# Squares that vanish on the high-spin state: the three half-filled orbitals of VH⁻ with its V–H bond stretched to 2.55 Å, taken as a quartet

VH⁻, with its V–H bond stretched from 1.68 to 2.55 Å. It lies along z. We keep 3 electrons in 3 localized ROHF/def2-TZVP orbitals of the quartet, and freeze the other 22. Half filled in the mean field: 1 = dxy(V), 2 = dyz(V), 3 = dxz(V).

H = Σ h_pq E_pq + ½ Σ (pq|rs) (E_pq E_rs − δ_qr E_ps), where E_pq = a†_p↑ a_q↑ + a†_p↓ a_q↓. It is defined by these rounded integrals, in millihartree, with h_pq = h_qp and (pq|rs) = (qp|rs) = (rs|pq). Any others are zero.
h11 = −1628, h22 = −1624, h33 = −1624
(11|11) = 739, (11|22) = 683, (11|33) = 683, (22|22) = 742, (22|33) = 684, (33|33) = 742
(12|12) = 29, (13|13) = 29, (23|23) = 29

Proved bounds are rounded outwards. Means, estimates and other approximate numbers below are rounded one at a time, so a list of them can miss its exact total in the last digit, and one that shows as zero may just be small.

The determinant |↑↑↑⟩, with every spin up, is the only one with its spin, so it is an exact eigenstate. Its energy is E₀ = −1628 − 1624 − 1624 + 683 + 683 + 684 − 29 − 29 − 29 = −2913. Is it the lowest state of 3 electrons, and by how much? The aim is to decide that by writing H − E₀ as a sum of squares |A|² = A†A with nothing left over.

Diagonalizing in floating point finds no lower state, so try to prove that there is none.

## Which squares can appear

The squares must add up to zero in this state, so each A must annihilate it. Write E12 for E_pq with p = 1 and q = 2, n1 = E11 and T12 = E12 + E21. The state has no singlet pair to remove and no room to add one, so P_pp = a_p↓ a_p↑ and P_pq = a_q↓ a_p↑ + a_p↓ a_q↑ annihilate it, and so do their adjoints. No electron can move either, so E_pq − δ_pq annihilates it too. Operators that remove a triplet pair don't, so the repulsion of triplet pairs has to be disposed of in some other way. Between the pairs pq and rs it is (pr|qs) − (ps|qr), with the lower triangle
12: 654
13: 0, 654
23: 0, 0, 655

## Cancelling the triplet repulsion

Each electron has two partners, so for any symmetric matrix λ we may subtract λ(1) + λ(2) from the repulsion of every pair if we add 2 λ to h. With three orbitals, λ has just as many elements as the triplet matrix, and cancels it exactly. The diagonal needs λ_pp + λ_qq = (pp|qq) − (pq|pq), and the rest λ_pq = (pq|rr) − (pr|rq), where r is the third orbital:
λ11 = 326.5, λ22 = 327.5, λ33 = 327.5

What remains is H − E₀ = Σ M_xy P_x†P_y + f. Between the pairs pq and rs, M is half of (pr|qs) + (ps|qr) for the shifted repulsion:
P11: 86
P22: 29, 87
P33: 29, 29, 87
P12: 0, 0, 0, 29
P13: 0, 0, 0, 0, 29
P23: 0, 0, 0, 0, 0, 29
The one-electron part f vanishes in the high-spin state. With its highest level taken as zero, it is
f = 6 − 6 n1

## Paying for the one-electron part

Let N_s = Σ |P_pp|² + ½ Σ_{p<q} |P_pq|² count the singlet pairs. It equals (3.75 − S(S + 1))/2 for total spin S, and so does the same sum for the adjoints. Call the margin of a matrix the largest γ for which its quadratic form is still a sum of squares after subtracting γ N_s. It is the lowest eigenvalue between normalized pairs, which we round down and check exactly. M has the margin 57.3, but f favours pairing the electrons in its lowest eigenvectors, and has to be paid for first.

The squares of the adjoints supply one-electron terms. For different p, q and r,
P_pp P_pp† − P_pp† P_pp = 1 − n_p
P_pq P_pq† − P_pq† P_pq = 2 − n_p − n_q
P_pq P_pp† − P_pp† P_pq = −E_pq
P_rq P_rp† − P_rp† P_rq = −E_pq
So look for a symmetric Q with Σ Q_xy (P_y P_x† − P_x† P_y) = f, up to a multiple of the fixed number of electrons. Then what remains is Σ Q_xy P_y P_x† + Σ (M − Q)_xy P_x†P_y. The simplest solution pays for each level with its own P_pp, and for each hop with the P_pp of the lower of its two orbitals:
Q(P11, P11) = 6
Q has the margin 0 and M − Q has 53.2, so H − E₀ ≥ 53.2 N_s.

There are more unknowns than equations, so the other pairs can share the load. A numerical search for the largest total margin reaches about 56.6 (computed, not proved), and its rounded Q is
Q(P11, P11) = 15, Q(P22, P22) = 10, Q(P33, P33) = 10, Q(P12, P12) = 1, Q(P13, P13) = 1, Q(P11, P22) = 12, Q(P11, P33) = 12, Q(P22, P33) = 10
Q has the margin 0 and M − Q has 56, so H − E₀ ≥ 56 N_s.

## Result

So it is proved that the multiplet with S = 3/2 is the only ground state of this Hamiltonian, as Hund's first rule would suggest, with the energy −2913 exactly, and that every other spin lies above it by at least the amount in the table. Only these orbitals take part, and they were optimized for one spin, so this doesn't settle the molecule's own spin.
The last column comes from diagonalizing in floating point, and isn't part of the proof.

| S | N_s | lower bound on its energy minus E₀ | computed |
| --- | --- | --- | --- |
| 1/2 | 1.5 | 84 | 85.8 |

# The same method for the three half-filled orbitals of VCH₃⁺, taken as a quartet

VCH₃⁺. Its heavy atoms lie along y. Bond lengths in Å: V–C 2.01. We keep 3 electrons in 3 localized ROHF/def2-SVP orbitals of the quartet, and freeze the other 28. Half filled in the mean field: 1 = dxy(V), 2 = dxz(V), 3 = dz²(V).

H = Σ h_pq E_pq + ½ Σ (pq|rs) (E_pq E_rs − δ_qr E_ps), where E_pq = a†_p↑ a_q↑ + a†_p↓ a_q↓. It is defined by these rounded integrals, in millihartree, with h_pq = h_qp and (pq|rs) = (qp|rs) = (rs|pq). Any others are zero.
h11 = −2011, h22 = −2025, h33 = −1972, h13 = −2
(11|11) = 740, (11|22) = 682, (11|33) = 652, (22|22) = 737, (22|33) = 672, (33|33) = 694
(12|12) = 29, (13|13) = 30, (23|23) = 22
(11|13) = 3, (33|13) = 1
(12|23) = 1

The determinant |↑↑↑⟩, with every spin up, is the only one with its spin, so it is an exact eigenstate. Its energy is E₀ = −2011 − 2025 − 1972 + 682 + 652 + 672 − 29 − 30 − 22 = −4083. Is it the lowest state of 3 electrons, and by how much? The aim is to decide that by writing H − E₀ as a sum of squares |A|² = A†A with nothing left over.

Diagonalizing in floating point finds no lower state, so try to prove that there is none.

## Which squares can appear

The state has no singlet pair to remove and no room to add one, so P_pp = a_p↓ a_p↑ and P_pq = a_q↓ a_p↑ + a_p↓ a_q↑ annihilate it, and so do their adjoints. Operators that remove a triplet pair don't, so the repulsion of triplet pairs has to be disposed of in some other way. Between the pairs pq and rs it is (pr|qs) − (ps|qr), with the lower triangle
12: 653
13: 0, 622
23: 1, 0, 650

## Cancelling the triplet repulsion

Each electron has two partners, so for any symmetric matrix λ we may subtract λ(1) + λ(2) from the repulsion of every pair if we add 2 λ to h. The diagonal needs λ_pp + λ_qq = (pp|qq) − (pq|pq), and the rest λ_pq = (pq|rr) − (pr|rq), where r is the third orbital:
λ11 = 312.5, λ22 = 340.5, λ33 = 309.5, λ13 = −1

What remains is H − E₀ = Σ M_xy P_x†P_y + f. Between the pairs pq and rs, M is half of (pr|qs) + (ps|qr) for the shifted repulsion:
P11: 115
P22: 29, 56
P33: 30, 22, 75
P12: 0, 0, 0, 29
P13: 4, 1, 2, 0, 30
P23: 0, 0, 0, 1, 0, 22
The one-electron part f vanishes in the high-spin state. With its highest level taken as zero, it is
f = 51 − 42 n1 − 9 n3 − 4 T13

## Paying for the one-electron part

Let N_s = Σ |P_pp|² + ½ Σ_{p<q} |P_pq|² count the singlet pairs. It equals (3.75 − S(S + 1))/2 for total spin S, and so does the same sum for the adjoints. M has the margin 40, but f favours pairing the electrons in its lowest eigenvectors, and has to be paid for first.

The simplest solution pays for each level with its own P_pp, and for each hop with the P_pp of the lower of its two orbitals:
Q(P11, P11) = 42, Q(P33, P33) = 9, Q(P11, P13) = 4
Q has the margin −0.8 and M − Q has 34.2, so H − E₀ ≥ 33.4 N_s.

A numerical search for the largest total margin reaches about 40.0 (computed, not proved), and its rounded Q is
Q(P11, P11) = 33, Q(P22, P22) = 1, Q(P13, P13) = 10, Q(P11, P22) = 6, Q(P11, P33) = −1, Q(P11, P13) = 3, Q(P33, P13) = 1
Q has the margin −0.4 and M − Q has 39.6, so H − E₀ ≥ 39.2 N_s.

## Result

So it is proved that the multiplet with S = 3/2 is the only ground state of this Hamiltonian, as Hund's first rule would suggest, with the energy −4083 exactly, and that every other spin lies above it by at least the amount in the table. Only these orbitals take part, and they were optimized for one spin, so this doesn't settle the molecule's own spin.
The last column comes from diagonalizing in floating point, and isn't part of the proof.

| S | N_s | lower bound on its energy minus E₀ | computed |
| --- | --- | --- | --- |
| 1/2 | 1.5 | 58.8 | 72.7 |

# The same method for the three half-filled orbitals of VCH₃⁺ with its V–C bond stretched to 3.50 Å, taken as a quartet

VCH₃⁺, with its V–C bond stretched from 2.01 to 3.50 Å. Its heavy atoms lie along y. We keep 3 electrons in 3 localized ROHF/def2-SVP orbitals of the quartet, and freeze the other 28. Half filled in the mean field: 1 = dxy(V), 2 = dxz(V), 3 = d(V).

H = Σ h_pq E_pq + ½ Σ (pq|rs) (E_pq E_rs − δ_qr E_ps), where E_pq = a†_p↑ a_q↑ + a†_p↓ a_q↓. It is defined by these rounded integrals, in millihartree, with h_pq = h_qp and (pq|rs) = (qp|rs) = (rs|pq). Any others are zero.
h11 = −2091, h22 = −2092, h33 = −2087
(11|11) = 756, (11|22) = 696, (11|33) = 693, (22|22) = 753, (22|33) = 695, (33|33) = 751
(12|12) = 29, (13|13) = 30, (23|23) = 29

The determinant |↑↑↑⟩, with every spin up, is the only one with its spin, so it is an exact eigenstate. Its energy is E₀ = −2091 − 2092 − 2087 + 696 + 693 + 695 − 29 − 30 − 29 = −4274. Is it the lowest state of 3 electrons, and by how much? The aim is to decide that by writing H − E₀ as a sum of squares |A|² = A†A with nothing left over.

Diagonalizing in floating point finds no lower state, so try to prove that there is none.

## Which squares can appear

The state has no singlet pair to remove and no room to add one, so P_pp = a_p↓ a_p↑ and P_pq = a_q↓ a_p↑ + a_p↓ a_q↑ annihilate it, and so do their adjoints. Operators that remove a triplet pair don't, so the repulsion of triplet pairs has to be disposed of in some other way. Between the pairs pq and rs it is (pr|qs) − (ps|qr), with the lower triangle
12: 667
13: 0, 663
23: 0, 0, 666

## Cancelling the triplet repulsion

Each electron has two partners, so for any symmetric matrix λ we may subtract λ(1) + λ(2) from the repulsion of every pair if we add 2 λ to h. The diagonal needs λ_pp + λ_qq = (pp|qq) − (pq|pq), and the rest λ_pq = (pq|rr) − (pr|rq), where r is the third orbital:
λ11 = 332, λ22 = 335, λ33 = 331

What remains is H − E₀ = Σ M_xy P_x†P_y + f. Between the pairs pq and rs, M is half of (pr|qs) + (ps|qr) for the shifted repulsion:
P11: 92
P22: 29, 83
P33: 30, 29, 89
P12: 0, 0, 0, 29
P13: 0, 0, 0, 0, 30
P23: 0, 0, 0, 0, 0, 29
The one-electron part f vanishes in the high-spin state. With its highest level taken as zero, it is
f = 8 − 5 n1 − 3 n3

## Paying for the one-electron part

Let N_s = Σ |P_pp|² + ½ Σ_{p<q} |P_pq|² count the singlet pairs. It equals (3.75 − S(S + 1))/2 for total spin S, and so does the same sum for the adjoints. M has the margin 56.4, but f favours pairing the electrons in its lowest eigenvectors, and has to be paid for first.

The simplest solution pays for each level with its own P_pp, and for each hop with the P_pp of the lower of its two orbitals:
Q(P11, P11) = 5, Q(P33, P33) = 3
Q has the margin 0 and M − Q has 55.3, so H − E₀ ≥ 55.3 N_s.

A numerical search for the largest total margin reaches about 56.5 (computed, not proved), and its rounded Q gains only 0.5 over the simplest solution, so we keep the simplest one.

## Result

So it is proved that the multiplet with S = 3/2 is the only ground state of this Hamiltonian, as Hund's first rule would suggest, with the energy −4274 exactly, and that every other spin lies above it by at least the amount in the table. Only these orbitals take part, and they were optimized for one spin, so this doesn't settle the molecule's own spin.
The last column comes from diagonalizing in floating point, and isn't part of the proof.

| S | N_s | lower bound on its energy minus E₀ | computed |
| --- | --- | --- | --- |
| 1/2 | 1.5 | 82.95 | 86.5 |

# The same method for the three half-filled orbitals of VCH₃⁺ with its V–C bond stretched to 5.20 Å, taken as a quartet

VCH₃⁺, with its V–C bond stretched from 2.01 to 5.20 Å. Its heavy atoms lie along y. We keep 3 electrons in 3 localized ROHF/def2-SVP orbitals of the quartet, and freeze the other 28. Half filled in the mean field: 1 = dxy(V), 2 = dxz(V), 3 = d(V).

H = Σ h_pq E_pq + ½ Σ (pq|rs) (E_pq E_rs − δ_qr E_ps), where E_pq = a†_p↑ a_q↑ + a†_p↓ a_q↓. It is defined by these rounded integrals, in millihartree, with h_pq = h_qp and (pq|rs) = (qp|rs) = (rs|pq). Any others are zero.
h11 = −2040, h22 = −2040, h33 = −2040
(11|11) = 753, (11|22) = 694, (11|33) = 694, (22|22) = 753, (22|33) = 694, (33|33) = 752
(12|12) = 29, (13|13) = 29, (23|23) = 29

The determinant |↑↑↑⟩, with every spin up, is the only one with its spin, so it is an exact eigenstate. Its energy is E₀ = −2040 − 2040 − 2040 + 694 + 694 + 694 − 29 − 29 − 29 = −4125. Is it the lowest state of 3 electrons, and by how much? The aim is to decide that by writing H − E₀ as a sum of squares |A|² = A†A with nothing left over.

Diagonalizing in floating point finds no lower state, so try to prove that there is none.

## Which squares can appear

The state has no singlet pair to remove and no room to add one, so P_pp = a_p↓ a_p↑ and P_pq = a_q↓ a_p↑ + a_p↓ a_q↑ annihilate it, and so do their adjoints. Operators that remove a triplet pair don't, so the repulsion of triplet pairs has to be disposed of in some other way. Between the pairs pq and rs it is (pr|qs) − (ps|qr), with the lower triangle
12: 665
13: 0, 665
23: 0, 0, 665

## Cancelling the triplet repulsion

Each electron has two partners, so for any symmetric matrix λ we may subtract λ(1) + λ(2) from the repulsion of every pair if we add 2 λ to h. The diagonal needs λ_pp + λ_qq = (pp|qq) − (pq|pq), and the rest λ_pq = (pq|rr) − (pr|rq), where r is the third orbital:
λ11 = 332.5, λ22 = 332.5, λ33 = 332.5

What remains is H − E₀ = Σ M_xy P_x†P_y + f. Between the pairs pq and rs, M is half of (pr|qs) + (ps|qr) for the shifted repulsion:
P11: 88
P22: 29, 88
P33: 29, 29, 87
P12: 0, 0, 0, 29
P13: 0, 0, 0, 0, 29
P23: 0, 0, 0, 0, 0, 29
The one-electron part f vanishes in the high-spin state. With its highest level taken as zero, it is
f = 0

## The margin

Let N_s = Σ |P_pp|² + ½ Σ_{p<q} |P_pq|² count the singlet pairs. It equals (3.75 − S(S + 1))/2 for total spin S, and so does the same sum for the adjoints. M has the margin 58.

## Result

So it is proved that the multiplet with S = 3/2 is the only ground state of this Hamiltonian, as Hund's first rule would suggest, with the energy −4125 exactly, and that every other spin lies above it by at least the amount in the table. Only these orbitals take part, and they were optimized for one spin, so this doesn't settle the molecule's own spin.
The last column comes from diagonalizing in floating point, and isn't part of the proof.

| S | N_s | lower bound on its energy minus E₀ | computed |
| --- | --- | --- | --- |
| 1/2 | 1.5 | 87 | 87.0 |